Exactly solvable pieces for the mixed-spin (1, 5/2) Heisenberg model on the square-octagon lattice with centred octagons, J = (1, 1/2, 1/3)

Spins 1 (A sites) and 5/2 (B sites) sit on the infinite square-octagon lattice with centred octagons. Its 2D cell has five sites (A, B1 to B4), and B4(1,0) is B4 shifted by (1,0) cells. Each cell's 14 bonds form three symmetry classes:
class 1, J₁ = 1: B1–B2, B1–B4(1,0), B2–B3(0,1), B3–B4(1,−1) (making squares)
class 2, J₂ = 1/2: B1–B3, B2–B4 (making dimers)
class 3, J₃ = 1/3: A–B1, A–B1(−1,0), A–B2, A–B2(0,−1), A–B3, A–B3(−1,0), A–B4, A–B4(0,−1) (spokes, making a connected net)
H = Σ J Sᵢ·Sⱼ counts each bond once, with ħ = 1. Bound the ground-state energy per site, e.

Decimal bounds are rounded outwards (lower ones down, upper ones up). Gaps and percentages come from the printed numbers.

Let cₖ be the mean of ⟨S·S⟩ over class k. The classes have 4/5, 2/5 and 8/5 bonds per site, so e = (4/5)c₁ + (1/5)c₂ + (8/15)c₃. An operator inequality on a small piece, averaged over its symmetry copies, constrains c₁, c₂ and c₃ in any state. Minimizing e under such constraints gives a lower bound. A piece's sites are numbered as listed, and a sum of spins shares its letter with its quantum number.

Single bonds allow −35/4 ≤ c₁, c₂ ≤ 25/4 for spins 5/2 and 5/2 and −7/2 ≤ c₃ ≤ 5/2 for spins 1 and 5/2, so e ≥ −637/60, with the optimum c = (−35/4, −35/4, −7/2).

Stars.
(a) On the three-arm star {B1, B2, B3, B4(1,0)}, K = S₂+S₃+S₄ and T = S₁+K give S₁·K = (1/2)T(T+1) − (1/2)K(K+1) − 35/8, with minimum −85/4 at (K, T) = (15/2, 5) (next −75/4 at (13/2, 4), then −65/4 at (11/2, 3)). Its bonds 1–2, 1–4 (class 1) and 1–3 (class 2) give 2c₁ + c₂ ≥ −85/4, which the last optimum's −105/4 violates.
(b) On the four-arm star {B1, A, A(1,0), B2, B4(1,0)}, K = S₂+S₃+S₄+S₅ and T = S₁+K give S₁·K = (1/2)T(T+1) − (1/2)K(K+1) − 35/8, with minimum −20 at (K, T) = (7, 9/2) (next −35/2 at (6, 7/2), then −15 at (5, 5/2)). Its bonds 1–4, 1–5 (class 1) and 1–2, 1–3 (class 3) give 2c₁ + 2c₃ ≥ −20, which the last optimum's −49/2 violates.
(c) On the four-arm star {B1, A, B2, B3, B4(1,0)}, K = S₂+S₃+S₄+S₅ and T = S₁+K give S₁·K = (1/2)T(T+1) − (1/2)K(K+1) − 35/8, with minimum −95/4 at (K, T) = (17/2, 6) (next −85/4 at (15/2, 5), then −75/4 at (13/2, 4)). Its bonds 1–3, 1–5 (class 1), 1–4 (class 2) and 1–2 (class 3) give 2c₁ + c₂ + c₃ ≥ −95/4, which the last optimum's −119/4 violates.
By (a), (b) and (c), e = (1/15)(2c₁ + c₂) + (1/5)(2c₁ + 2c₃) + (2/15)(2c₁ + c₂ + c₃) ≥ −17/12 − 4 − 19/6 = −103/12, now at c = (−15/2, −25/4, −5/2).

Simplices.
(d) On the triangle {A, B1, B2}, T = S₁+S₂+S₃ gives S₁·S₂ + S₁·S₃ + S₂·S₃ = (1/2)T(T+1) − 39/4, with minimum −39/4 at T = 0 (next −35/4 at 1, then −27/4 at 2). Its bonds 2–3 (class 1) and 1–2, 1–3 (class 3) give c₁ + 2c₃ ≥ −39/4, which the last optimum's −25/2 violates.
The new optimum also rests on a piece of an earlier kind.
(e) On the two-arm star {B1, B2, B4(1,0)}, K = S₂+S₃ and T = S₁+K give S₁·K = (1/2)T(T+1) − (1/2)K(K+1) − 35/8, with minimum −15 at (K, T) = (5, 5/2) (next −25/2 at (4, 3/2), then −23/2 at (5, 7/2)). Its two bonds of class 1 give 2c₁ ≥ −15, which the last optimum's −15 just meets.
By (e), (a) and (d), e = (1/15)(2c₁) + (1/5)(2c₁ + c₂) + (4/15)(c₁ + 2c₃) ≥ −1 − 17/4 − 13/5 = −157/20, now at c = (−15/2, −25/4, −9/8).

Complete multipartite pieces gain nothing, as c = (−15/2, −25/4, −9/8) still satisfies all 3 inequalities kept for these pieces, which aren't listed here.

Pieces with weighted inner bonds.
(f) On the tailed triangle {B1, B4(1,0), A, B2}, K = S₃+S₄, L = S₂+K and T = S₁+L give 7S₁·L + 5S₃·S₄ = (7/2)T(T+1) − (7/2)L(L+1) + (5/2)K(K+1) − 115/2, with minimum −110 at (K, L, T) = (5/2, 5, 5/2) and (7/2, 6, 7/2) (next −105 at (3/2, 4, 3/2)). Its bonds 1–2, 1–4 (class 1) and 1–3, 3–4 (class 3), counted with their weights, give 14c₁ + 12c₃ ≥ −110, which the last optimum's −237/2 violates.
(g) On the 5-site piece {B1, B4(1,0), A, B2, B3}, K = S₄+S₅, L = S₃+K, M = S₂+L and T = S₁+M give 12S₁·M + 5S₃·K = 6T(T+1) − 6M(M+1) + (5/2)L(L+1) − (5/2)K(K+1) − 115/2, with minimum −260 at (K, L, M, T) = (5, 5, 15/2, 5) and (5, 6, 17/2, 6) (next −255 at (5, 4, 13/2, 4)). Its bonds 1–2, 1–4 (class 1), 1–5 (class 2) and 1–3, 3–4, 3–5 (class 3), counted with their weights, give 24c₁ + 12c₂ + 22c₃ ≥ −260, which the last optimum's −1119/4 violates.
By (e), (f) and (g), e = (37/360)(2c₁) + (1/72)(14c₁ + 12c₃) + (1/60)(24c₁ + 12c₂ + 22c₃) ≥ −37/24 − 55/36 − 13/3 = −533/72, now at c = (−15/2, −425/72, −5/12).

Trial states give upper bounds.
Put B2 and B3 down and A, B1 and B4 up, reversing with each step along the first or second axis. Then 4 of 4, 2 of 2 and 4 of 8 bonds are antiparallel, so c = (−25/4, −25/4, 0) and e ≤ −25/4 = −6.25.
On each antiparallel bond, with i up and j down, now apply exp(−2iθ SˣᵢSʸⱼ), and write s = sin θ, u = cos θ. These gates commute, and a partner of spin S shortens a site's mean spin by u^(2S). Summing 2S over a site's partners gives m = 20 (A) and 17 (B1, B2, B3, B4). With g = uᵐ⁻¹, a gated bond's ⟨S·S⟩ is multiplied by gᵢgⱼ + s(gᵢ + gⱼ), and any other's by u^(2S) for each partner that its ends don't share:
  c₁ = −(25/4)u³² − (25/2)su¹⁶
  c₂ = −(25/4)u³² − (25/2)su¹⁶
  c₃ = (5/4)u¹⁷ − (5/4)u³⁵ − (5/4)su¹⁶ − (5/4)su¹⁹
At s = 0.06, c ≈ (−6.6282, −6.6282, −0.1066) and e ≤ −6.6850.
Or isolate the square {B1, B3(0,1), B2, B4(1,0)}, repeated in every cell, and leave the other spin unpolarized. Rotation-averaged ground states make all other bonds vanish. On {B1, B3(0,1), B2, B4(1,0)}, K = S₁+S₂, L = S₃+S₄ and T = K+L give K·L = (1/2)T(T+1) − (1/2)L(L+1) − (1/2)K(K+1), with minimum −30 at (K, L, T) = (5, 5, 0). So e ≤ (−30)/5 = −6.

Each row keeps the pieces above it, except in the last column. Gaps run from the exact fractions above to the −6.6850 of the gated state, relative to its magnitude.
pieces added | inequalities kept for these pieces (the strongest for each left side) | e ≥ | gap | e ≥ from these and single bonds
single bonds | 6 | −10.6167 | 59% | −10.6167
stars | 13 | −8.5834 | 28% | −8.5834
simplices | 2 | −7.8500 | 17% | −9.0167
complete multipartite pieces | 3 | −7.8500 | 17% | −9.1000
pieces with weighted inner bonds | 111 | −7.4028 | 11% | −7.5313
The last column also rests on:
  c₁ + c₂ + 2c₃ ≥ −21, from equal weights on the square {A, B1, B2, B3} (opposite corners first)
  4c₃ ≥ −12, from equal weights on the square {A, A(1,0), B1, B3} (opposite corners first)
  4c₁ ≥ −30, from equal weights on the square {B1, B3(0,1), B2, B4(1,0)} (opposite corners first)
  c₁ − 2c₃ ≥ −35/4, from weights 1 (2–3) and −1 (1–2, 1–3) on the triangle {A, B1, B2}
  for simplices, e = (8/15)c₁ + (1/5)c₂ + (4/15)(c₁ + 2c₃) ≥ −14/3 − 7/4 − 13/5 = −541/60
  for complete multipartite pieces, e = (1/5)(c₁ + c₂ + 2c₃) + (1/30)(4c₃) + (3/20)(4c₁) ≥ −21/5 − 2/5 − 9/2 = −91/10
  for pieces with weighted inner bonds, e = (37/600)(c₁ − 2c₃) + (29/1200)(14c₁ + 12c₃) + (1/60)(24c₁ + 12c₂ + 22c₃) ≥ −259/480 − 319/120 − 13/3 = −241/32
Of the inequalities kept in all rows together, 118 aren't printed above, as no bound in the table needs them.

So −7.4028 ≤ e ≤ −6.6850. The gated state leaves slack 1.7436 in (e), 15.9260 in (f) and 19.0396 in (g). Multiplied by 37/360, 1/72 and 1/60, that is 25%, 31% and 44% of the gap of 0.7178. With e ≤ −6.6850, single bonds and the lettered inequalities force −7.500 ≤ c₁ ≤ −4.860; c₂ ≤ −2.313; −2.445 ≤ c₃ ≤ 1.060.

Varying J₃ alone also uses:
  4c₁ + 2c₂ + 4c₃ ≥ −87/2, from weights 2 (1–2, 1–3, 1–4, 1–5) and 1 (3–4, 3–5) on the 5-site piece {B1, B4(1,0), A, B2, B3}
  14c₁ + 24c₃ ≥ −115, from weights 7 (1–2, 1–3, 1–4, 1–5) and 5 (2–3, 4–5) on the bow tie {B1, A, B2, A(1,0), B4(1,0)}
  14c₁ + 7c₂ + 24c₃ ≥ −635/4, from weights 7 (1–2, 1–3, 1–4, 1–5, 1–6) and 5 (3–4, 5–6) on the 6-site piece {B1, B2, A, B3, A(1,0), B4(1,0)}
  4c₁ + 16c₃ ≥ −41, from weights 2 (1–2, 1–3, 1–4, 1–5, 1–6, 1–7, 1–8, 1–9) and 1 (2–3, 4–5, 6–7, 8–9) on the four-triangle windmill {A, B1, B2, B3, B2(0,−1), B4, B1(−1,0), B3(−1,0), B4(0,−1)}
  4c₂ + 16c₃ ≥ −41, from weights 2 (1–2, 1–3, 1–4, 1–5, 1–6, 1–7, 1–8, 1–9) and 1 (2–3, 4–5, 6–7, 8–9) on the four-triangle windmill {A, B1, B3, B2, B4, B1(−1,0), B3(−1,0), B2(0,−1), B4(0,−1)}
The bound is then a broken line:
J₃ | optimal c | e ≥
0 to 11/48 | (−15/2, −25/4, −5/22) | −29/4 − (4/11)J₃
11/48 to 221/336 | (−15/2, −425/72, −5/12) | −517/72 − (2/3)J₃
221/336 to 19/28 | (−103/14, −169/28, −1/2) | −993/140 − (4/5)J₃
19/28 to 6/7 | (−71/10, −25/4, −13/20) | −693/100 − (26/25)J₃
6/7 to 10/7 | (−107/16, −25/4, −57/64) | −33/5 − (57/40)J₃
10/7 to 2 | (−389/60, −389/60, −113/120) | −389/60 − (113/75)J₃